Bounds from the relative motion of a pair: 20 bosons in a 2D trap at coupling 0.3

In the 2D continuum and in oscillator units, 20 bosons have H = Σ (pᵢ² + rᵢ²)/2 + Σ 0.3/rᵢⱼ, with 190 pairs. Bound the lowest energy E.

Final and intermediate bounds are rounded outwards (lower ones down, upper ones up), with their coefficients rounded in the safe direction. Gaps come from the printed bounds.

1. Hall and Post's identity. Σ pᵢ² = ((Σ pᵢ)² + Σ (pᵢ − pⱼ)²)/20, and the same holds for positions. So H is the centre of mass, at 1, plus 1/10 of a sum over pairs of h = −∇² + r²/4 + 3/r.

2. The pair. If φu > 0 and Q = r(h − ε)(φu)/φ ≥ 0, then h ≥ ε at that angular momentum, by Barta's inequality. The polynomial u is the series solution of Q = 0, cut off and rounded down.
ε = 3.07, φ = exp(−0.165r²): Q = −ru″ − (1 − 0.66r²)u′ + (3 − 2.41r + 0.1411r³)u.
Then u = 1 + 3r gives Q ≥ 6.59r − 5.25r² + 0.141r³ + 0.423r⁴ ≥ r(r − 1.926)²(1.7703 + 0.423r), term by term.
ε = 3.293, φ = exp(−0.24r²): Q = −ru″ − (1 − 0.96r²)u′ + (3 − 2.333r + 0.0196r³)u.
Then u = 1 + 3r + 1.66r² gives Q ≥ 0.027r + 0.861r² − 0.6660r³ + 0.0588r⁴ + 0.03253r⁵ ≥ r²(r − 2.1)²(0.195 + 0.03253r), term by term.
The first polynomial gives E ≥ 1 + 19·3.07 = 59.33, and the last E ≥ 1 + 19·3.293 ≥ 63.56.

3. A tangent instead. 1/r is convex in r², so 1/r ≥ 3/(2d) − r²/(2d³) for any d > 0, which leaves a solvable oscillator. The sum of rᵢⱼ² is the particle number times the sum of squared distances from the centre of mass, so only the relative modes soften, to a frequency Ω. Here Ω² = 1 − 6/d³ and the constant is 85.5/d. Filling shells, the relative modes give at least 19Ω. At and near the optimized d:
d = 2: Ω = √(1 − 6/2³) = 0.5 and E ≥ 1 + 19·0.5 + 85.5/2 = 53.25
d = 2.5: Ω = √(1 − 6/2.5³) ≥ 0.7848 and E ≥ 1 + 19·0.7848 + 85.5/2.5 ≥ 50.11

4. A trial state. With all 20 in exp(−r²/2), the relative motion has the oscillator energy 19, half of it kinetic, and Σ⟨1/rᵢⱼ⟩ = 190·√(π/2) ≤ 238.13.

5. The upper bound. Stretching only the relative coordinates by t gives ⟨H⟩ ≤ 1 + 19/(2t²) + 19t²/2 + 71.439/t. At t = 1.64, E ≤ 73.65.

Result: 63.56 ≤ E ≤ 73.65. Relative to the trial energy's rise above the free level, 73.65 − 20 = 53.65, the gaps are 26.7% (first polynomial), 18.8% (last polynomial) and 38.0% (tangent). The pair's numerical solution, which guided each ε, would raise 63.56 to 64.05 (uncertified).

Second case. 20 bosons have H = Σ (pᵢ² + rᵢ²)/2 + Σ 1/(2rᵢⱼ), with 190 pairs.

1. Hall and Post's identity. Σ pᵢ² = ((Σ pᵢ)² + Σ (pᵢ − pⱼ)²)/20, and the same holds for positions. So H is the centre of mass, at 1, plus 1/10 of a sum over pairs of h = −∇² + r²/4 + 5/r.

2. The pair.
ε = 3.9, φ = exp(−0.115r²): Q = −ru″ − (1 − 0.46r²)u′ + (5 − 3.44r + 0.1971r³)u.
Then u = 1 + 5r gives Q ≥ 21.5r − 14.9r² + 0.197r³ + 0.985r⁴ ≥ r(r − 2.180)²(4.4916 + 0.985r), term by term.
ε = 4.21, φ = exp(−0.205r²): Q = −ru″ − (1 − 0.82r²)u′ + (5 − 3.39r + 0.0819r³)u.
Then u = 1 + 5r + 5.4r² gives Q ≥ 0.01r + 14.1r² − 9.37r³ + 0.409r⁴ + 0.442r⁵ ≥ r²(r − 2.37)²(2.504 + 0.442r), term by term.
ε = 4.322, φ = exp(−0.245r²): Q = −ru″ − (1 − 0.98r²)u′ + (5 − 3.342r + 0.0099r³)u.
Then u = 1 + 5r + 5.41r² + 1.69r³ gives Q ≥ 0.018r + 0.03r² + 0.9832r³ − 0.6299r⁴ + 0.05355r⁵ + 0.01673r⁶ ≥ r³(r − 2.633)²(0.14165 + 0.01673r), term by term.
The first polynomial gives E ≥ 1 + 19·3.9 = 75.1, and the last E ≥ 1 + 19·4.322 ≥ 83.11.

3. A tangent instead. Here Ω² = 1 − 10/d³ and the constant is 142.5/d. Filling shells, the relative modes give at least 19Ω. At and near the optimized d:
d = 2.27: Ω = √(1 − 10/2.27³) ≥ 0.3809 and E ≥ 1 + 19·0.3809 + 142.5/2.27 ≥ 71.01
d = 2.8: Ω = √(1 − 10/2.8³) ≥ 0.7378 and E ≥ 1 + 19·0.7378 + 142.5/2.8 ≥ 65.91

4. A trial state. As in the last case.

5. The upper bound. Stretching only the relative coordinates by t gives ⟨H⟩ ≤ 1 + 19/(2t²) + 19t²/2 + 119.07/t. At t = 1.9, E ≤ 100.60.

Result: 83.11 ≤ E ≤ 100.60. Relative to the trial energy's rise above the free level, 100.60 − 20 = 80.6, the gaps are 31.6% (first polynomial), 21.7% (last polynomial) and 36.7% (tangent). The pair's numerical solution would raise 83.11 to 83.31 (uncertified).

Third case. 20 bosons have H = Σ (pᵢ² + rᵢ²)/2 + Σ 0.7/rᵢⱼ, with 190 pairs.

1. Hall and Post's identity. Σ pᵢ² = ((Σ pᵢ)² + Σ (pᵢ − pⱼ)²)/20, and the same holds for positions. So H is the centre of mass, at 1, plus 1/10 of a sum over pairs of h = −∇² + r²/4 + 7/r.

2. The pair.
ε = 4.8, φ = exp(−0.14r²): Q = −ru″ − (1 − 0.56r²)u′ + (7 − 4.24r + 0.1716r³)u.
Then u = 1 + 7r gives Q ≥ 44.76r − 25.76r² + 0.1716r³ + 1.201r⁴ ≥ r(r − 2.627)²(6.4816 + 1.201r), term by term.
ε = 4.99, φ = exp(−0.18r²): Q = −ru″ − (1 − 0.72r²)u′ + (7 − 4.27r + 0.1204r³)u.
Then u = 1 + 7r + 11r² gives Q ≥ 0.73r + 52.1r² − 31.1r³ + 0.842r⁴ + 1.32r⁵ ≥ r²(r − 2.6)²(7.70 + 1.32r), term by term.
ε = 5.14, φ = exp(−0.225r²): Q = −ru″ − (1 − 0.9r²)u′ + (7 − 4.24r + 0.0475r³)u.
Then u = 1 + 7r + 11r² + 5.9r³ gives Q ≥ 0.76r + 0.52r² + 14.5r³ − 8.76r⁴ + 0.522r⁵ + 0.280r⁶ ≥ r³(r − 2.67)²(2.017 + 0.280r), term by term.
ε = 5.189, φ = exp(−0.245r²): Q = −ru″ − (1 − 0.98r²)u′ + (7 − 4.209r + 0.0099r³)u.
Then u = 1 + 7r + 11.19r² + 6.191r³ + 1.136r⁴ gives Q ≥ 0.031r + 0.008r² + 0.00459r³ + 0.16492r⁴ − 0.21753r⁵ + 0.061290r⁶ + 0.011246r⁷ ≥ r⁴(r − 1.31)²(0.09075 + 0.011246r), term by term.
The first polynomial gives E ≥ 1 + 19·4.8 = 92.2, and the last E ≥ 1 + 19·5.189 ≥ 99.59.

3. A tangent instead. Here Ω² = 1 − 14/d³ and the constant is 199.5/d. Filling shells, the relative modes give at least 19Ω. At and near the optimized d:
d = 2.5: Ω = √(1 − 14/2.5³) ≥ 0.3224 and E ≥ 1 + 19·0.3224 + 199.5/2.5 ≥ 86.92
d = 3.1: Ω = √(1 − 14/3.1³) ≥ 0.7280 and E ≥ 1 + 19·0.7280 + 199.5/3.1 ≥ 79.18

4. A trial state. As in the last case.

5. The upper bound. Stretching only the relative coordinates by t gives ⟨H⟩ ≤ 1 + 19/(2t²) + 19t²/2 + 166.70/t. At t = 2.1, E ≤ 124.44.

Result: 99.59 ≤ E ≤ 124.44. Relative to the trial energy's rise above the free level, 124.44 − 20 = 104.44, the gaps are 30.9% (first polynomial), 23.8% (last polynomial) and 35.9% (tangent). The pair's numerical solution would raise 99.59 to 100.01 (uncertified).